Quantum Max Cut on a graph with 12 vertices and 20 edges

On 12 qubits, hᵢⱼ = (1 − SWAPᵢⱼ)/2 projects on a singlet. Bound the top eigenvalue λ of Σ hᵢⱼ over the 20 edges 1–2, 1–3, 1–6, 2–3, 2–9, 3–4, 3–12, 4–5, 4–6, 5–6, 5–11, 6–7, 7–8, 7–9, 8–9, 8–11, 9–10, 10–11, 10–12, 11–12.

Bounds are rounded outwards (lower ones down, upper ones up). Percentages come from the printed bounds, and the share of λ that the matching achieves is rounded down.

Any state's score bounds λ from below. A maximum cut, {1,4,7,9,11,12} | {2,3,5,6,8,10}, misses 2–3, 5–6, 7–9, 11–12, and scores 16/2 as a product state. Singlets on the matching 1–2, 3–12, 4–6, 5–11, 7–8, 9–10 leave 1/4 on the other edges, and score 6 + 14/4 = 9.5.

From above, a star of d edges has Σh ≤ (d+1)/2, so the positive parts of 2⟨h⟩ − 1 form a fractional matching. Its dual, yᵢ + yⱼ ≥ 1 with y = 1/2 on every vertex, gives λ ≤ (20 + 6)/2 = 13.

Squares of Hermitian operators are nonnegative, and expand by h² = h and {hᵢⱼ, hᵢₖ} = (hᵢⱼ + hᵢₖ − hⱼₖ)/2. Images are under the 4 symmetries generated by (1 4)(2 5)(3 6)(7 12)(8 10)(9 11) and (1 8 4 10)(2 7 5 12)(3 9 6 11).
  (3 − 2(h₁,₆ + h₆,₇))² = 9 − 6(h₁,₆ + h₆,₇) − 2h₁,₇, weight 1, 4 images
  (3 − 2(h₁,₂ + h₁,₃ + h₂,₃))² = 9 − 6(h₁,₂ + h₁,₃ + h₂,₃), weight 1, 4 images
The weighted sum is ≥ 0, with constant 4×9 + 4×9 = 72. Dropping non-edges, each coefficient of −h should reach 6:
  1–2, 4–5, 7–8, 10–12: 6
  1–3, 4–6, 8–9, 10–11: 6
  1–6, 3–4, 8–11, 9–10: 6
  2–3, 5–6, 7–9, 11–12: 6
  2–9, 3–12, 5–11, 6–7: 6
So λ ≤ 72/6 = 12.

Diagonalization certifies 10.73904 ≤ λ ≤ 10.73905. Measured from the lower end, the stars are 21% off and these squares 12%. At level k of a hierarchy, a semidefinite program finds the best sum of squares of degree-k polynomials in Paulis or swaps:
  Pauli level 1 (18 moments): λ ≤ 14.7501, 37% off
  swap level 1 (402 moments, 0.1 s): λ ≤ 11.1688, 4.0% off
  Pauli level 2 (402 moments, 0.4 s): λ ≤ 10.8813, 1.3% off
  swap level 1 plus products of two edges (1957 moments, 7 s): λ ≤ 10.73956, 0.0048% off

Uncertified ⟨h⟩ at swap level 1 (in brackets, the top eigenstate), for one edge of each symmetry class: 0.67 (0.66) on 1–2, 0.45 (0.53) on 1–3, 0.64 (0.59) on 1–6, 0.35 (0.16) on 2–3, 0.69 (0.75) on 2–9.

Total spin 6 scores 0. For each lower total spin S, the top eigenvalue, and its bound from swap level 1 with ⟨hS²⟩ = S(S+1)⟨h⟩ imposed:
  S = 5, irrep [11,1], dimension 12 − 1 = 11: 3; bound 3.170
  S = 4, irrep [10,2], dimension 66 − 12 = 54: 5.818; bound 6.142
  S = 3, irrep [9,3], dimension 220 − 66 = 154: 8.209; bound 8.516
  S = 2, irrep [8,4], dimension 495 − 220 = 275: 9.981; bound 10.164
  S = 1, irrep [7,5], dimension 792 − 495 = 297: 10.348; bound 10.919
  S = 0, irrep [6,6], dimension 924 − 792 = 132: 10.739; bound 11.141
Only S = 0 and 1 have bounds reaching λ.

By the printed squares alone, the matching achieves 9.5/12 ≥ 79.1% of λ.